Contact forces on a line: energy bounds for AAB, AAAB, AAAAB and AAAAAB with masses 3 : 2

Particles on a continuous line, at zero total momentum, have H = Σpᵢ²/2mᵢ − Σgᵢⱼ δ(xᵢ − xⱼ), with ħ = 1, masses m_A = 3 and m_B = 2, and couplings g_AA = 1 and g_AB = 4. Like particles are bosons. Bound the bottom E of the spectrum of AAB, AAAB, AAAAB and AAAAAB, and test its stability.

Bounds given as decimals are rounded outwards (lower ones down, upper ones up), and decimal values of ε down. Percentages come from the printed numbers.

Pairs. If the kinetic energy is shared out as Σaᵢⱼpᵢⱼ², with pᵢⱼ conjugate to xᵢ − xⱼ, each attractive pair contributes at least −g²/4a. With μ the reduced mass, the naive a = 1/[2μ(N − 1)], for N particles, drops the pairs' overall motion, and Hall and Post's a = (mᵢ + mⱼ)/(2μΣm) does not. Their optimized version also mixes spectators' momenta into each pᵢⱼ (particles are numbered alphabetically). Percentages are gaps to the best upper bound, relative to its size.
For AAB, the attractive pairs AA and AB get a = (1/6, 5/24) and E ≥ −3/2 + 2 × (−96/5) = −399/10 (65%), or a = (1/4, 25/96) and E ≥ −1 + 2 × (−384/25) = −793/25 (32%). With p₁₂ = (p₁ − p₂)/2 and p₁₃ = (p₁ − p₃)/2 − (1/10)p₂, the shares can be a = (0.08843, 0.3401), rounded down, and E ≥ −26.35 (9.3%).
For AAAB, the attractive pairs AA and AB get a = (1/9, 5/36) and E ≥ 3 × (−9/4) + 3 × (−144/5) = −1863/20 (112%), or a = (2/11, 25/132) and E ≥ 3 × (−11/8) + 3 × (−528/25) ≥ −67.49 (53%). With p₁₂ = (p₁ − p₂)/2 and p₁₄ = (p₁ − p₄)/2 − (1/9)(p₂ + p₃), the shares can be a = (0.077799, 0.29003), rounded down, and E ≥ −51.02 (16%).
For AAAAB, the attractive pairs AA and AB get a = (1/12, 5/48) and E ≥ 6 × (−3) + 4 × (−192/5) = −858/5 (145%), or a = (1/7, 25/168) and E ≥ 6 × (−7/4) + 4 × (−672/25) = −5901/50 (68%). With p₁₂ = (p₁ − p₂)/2 and p₁₅ = (p₁ − p₅)/2 − (3/26)(p₂ + p₃ + p₄), the shares can be a = (0.071428, 0.25148), rounded down, and E ≥ −84.63 (21%).
For AAAAAB, the attractive pairs AA and AB get a = (1/15, 1/12) and E ≥ 10 × (−15/4) + 5 × (−48) = −555/2 (169%), or a = (2/17, 25/204) and E ≥ 10 × (−17/8) + 5 × (−816/25) = −3689/20 (79%). With p₁₂ = (p₁ − p₂)/2 and p₁₆ = (p₁ − p₆)/2 − (1/8)(p₂ + p₃ + p₄ + p₅), the shares can be a = (0.06250, 0.2266), rounded down, and E ≥ −128.3 (24%).

Orderings. Cut space into the orderings of the particles, and split each contact's g into shares y and y′ for the two orderings that meet there. In one ordering, give the particles numbers u that step up by y from left to right. Completing the squares |∂ᵢΨ + 2mᵢuᵢΨ|², with Σmu shifted to 0, absorbs those shares and leaves the energy ε = −2[Σmu² − (Σmu)²/Σm], so E ≥ min ε. One choice is y = g/2. Another is Barta's, 2mᵢuᵢ = −∂ᵢ ln ψ for ψ = exp(−Σκᵢⱼ|xᵢ − xⱼ|) with κ = μg, and then ε is ψ's local energy. Mirror images are counted together.
For AAB, κ = 3/2 (AA) and 24/5 (AB).
ordering | ε for y = g/2 | 2mu from ψ | its ε
AAB | −255/16 | −63/10, −33/10, 48/5 | −31.47
ABA | −48 | −63/10, 0, 63/10 | −13.23
Halving is limited by ABA, where u = (0, 2, 4) and E ≥ −2[56 − 16²/8] = −48 (99%). Barta's choice is limited by AAB, and gives E ≥ −31.47 (31%).
For AAAB, κ = 3/2 (AA) and 24/5 (AB).
ordering | ε for y = g/2 | 2mu from ψ | its ε
AAAB | −258/11 | −39/5, −24/5, −9/5, 72/5 | −1659/25
AABA | −828/11 | −39/5, −24/5, 24/5, 39/5 | −747/25
Halving is limited by AABA, where u = (0, 1/2, 5/2, 9/2) and E ≥ −2[74 − 20²/11] = −828/11 (71%). Barta's choice is limited by AAAB, and gives E ≥ −1659/25 (51%).
For AAAAB, κ = 3/2 (AA) and 24/5 (AB).
ordering | ε for y = g/2 | 2mu from ψ | its ε
AAAAB | −234/7 | −93/10, −63/10, −33/10, −3/10, 96/5 | −5751/50
AAABA | −2817/28 | −93/10, −63/10, −33/10, 48/5, 93/10 | −603/10
AABAA | −123 | −93/10, −63/10, 0, 63/10, 93/10 | −2103/50
Halving is limited by AABAA, where u = (0, 1/2, 5/2, 9/2, 5) and E ≥ −2[149 − 35²/14] = −123 (75%). Barta's choice is limited by AAAAB, and gives E ≥ −5751/50 (64%).
For AAAAAB, κ = 3/2 (AA) and 24/5 (AB).
ordering | ε for y = g/2 | 2mu from ψ | its ε
AAAAAB | −795/17 | −54/5, −39/5, −24/5, −9/5, 6/5, 24 | −891/5
AAAABA | −2163/17 | −54/5, −39/5, −24/5, −9/5, 72/5, 54/5 | −2631/25
AAABAA | −2847/17 | −54/5, −39/5, −24/5, 24/5, 39/5, 54/5 | −1719/25
Halving is limited by AAABAA, where u = (0, 1/2, 1, 3, 5, 11/2) and E ≥ −2[375/2 − 42²/17] = −2847/17 (62%). Barta's choice is limited by AAAAAB, and gives E ≥ −891/5 (73%).

Best shares. Maximizing min ε, with y + y′ ≥ g at each contact, is a convex problem, whose solution is rounded here. The last column compares its multipliers with the orderings' probabilities in the best one-term trial state, each rounded so that they add up to 1. For AAB:
ordering | y | ε | probability
AAB | 0.5, 2.57 | −24.61 | 0.670 / 0.611
ABA | 1.43, 1.43 | −24.54 | 0.330 / 0.389
So E ≥ −24.61, and with six decimals in y, E ≥ −24.59 (2.0%, 0.05 s).
For AAAB:
ordering | y | ε | probability
AAAB | 0.5, 0.5, 3.09 | −45.18 | 0.490 / 0.409
AABA | 0.5, 2, 0.91 | −45.38 | 0.510 / 0.591
So E ≥ −45.38, and with six decimals in y, E ≥ −45.29 (2.9%, 0.01 s).
For AAAAB:
ordering | y | ε | probability
AAAAB | 0.5, 0.5, 0.5, 3.6 | −72.38 | 0.376 / 0.306
AAABA | 0.5, 0.5, 2.53, 0.4 | −72.13 | 0.413 / 0.445
AABAA | 0.5, 1.47, 1.47, 0.5 | −72.51 | 0.211 / 0.249
So E ≥ −72.51, and with six decimals in y, E ≥ −72.30 (3.0%, 0.02 s).
For AAAAAB:
ordering | y | ε | probability
AAAAAB | 0.5, 0.5, 0.5, 0.5, 4.09 | −106.5 | 0.299 / 0.233
AAAABA | 0.5, 0.5, 0.5, 3.04, −0.09 | −106.1 | 0.343 / 0.358
AAABAA | 0.5, 0.5, 2, 0.96, 0.5 | −106.5 | 0.358 / 0.409
So E ≥ −106.5, and with six decimals in y, E ≥ −106.4 (3.1%, 0.02 s).

Upper bounds. The state exp(−Σ c × gap between neighbours) is continuous if each rate c depends only on the two groups that the gap separates, and an ordering then has weight Π1/c, as does its mirror image.
For AAB, ψ has c = 63/10 (A|AB) and 48/5 (B|AA), and the weighted mean of its unrounded ε gives E ≤ −23.58. Rates (7, 8.9) give −23.99, and a sum of six such terms gives −24.11 (0.4 s).
For AAAB, ψ has c = 39/5 (A|AAB), 72/5 (B|AAA) and 63/5 (AA|AB), and the weighted mean of its ε gives E ≤ −42.69. Rates (9, 13, 13) give −43.79, and a sum of six such terms gives −44.03 (1.5 s).
For AAAAB, ψ has c = 93/10 (A|AAAB), 96/5 (B|AAAA), 78/5 (AA|AAB) and 189/10 (AB|AAA), and the weighted mean of its ε gives E ≤ −67.69. Rates (11, 16, 17, 19) give −69.83, and a sum of six such terms gives −70.18 (1.4 s).
For AAAAAB, ψ has c = 54/5 (A|AAAAB), 24 (B|AAAAA), 93/5 (AA|AAAB), 126/5 (AB|AAAA) and 117/5 (AAA|AAB), and the weighted mean of its ε gives E ≤ −3675/37. Rates (13, 20, 21, 24, 25) give −102.6, and a sum of six such terms gives −103.2 (1.9 s).

Result. The same method bounds the fragments, whose energies are the break-up thresholds. For AAB, −24.59 ≤ E ≤ −24.11. The thresholds obey E(AB) ≥ −48/5 and E(AA) ≥ −3/4, so AAB is stable by at least 14. For AAAB, −45.29 ≤ E ≤ −44.03. The thresholds obey E(AAB) ≥ −24.59, E(AB) + E(AA) ≥ −10.35 and E(AAA) ≥ −3.00, so AAAB is stable by at least 19. For AAAAB, −72.30 ≤ E ≤ −70.18. The thresholds obey E(AAAB) ≥ −45.29, E(AAB) + E(AA) ≥ −25.34, E(AAA) + E(AB) ≥ −12.60 and E(AAAA) ≥ −7.50, so AAAAB is stable by at least 24. For AAAAAB, −106.4 ≤ E ≤ −103.2. The thresholds obey E(AAAAB) ≥ −72.3, E(AAAB) + E(AA) ≥ −46.1, E(AAB) + E(AAA) ≥ −27.6 and E(AAAA) + E(AB) ≥ −17.1, and the rest are no lower than the last, so AAAAAB is stable by at least 30.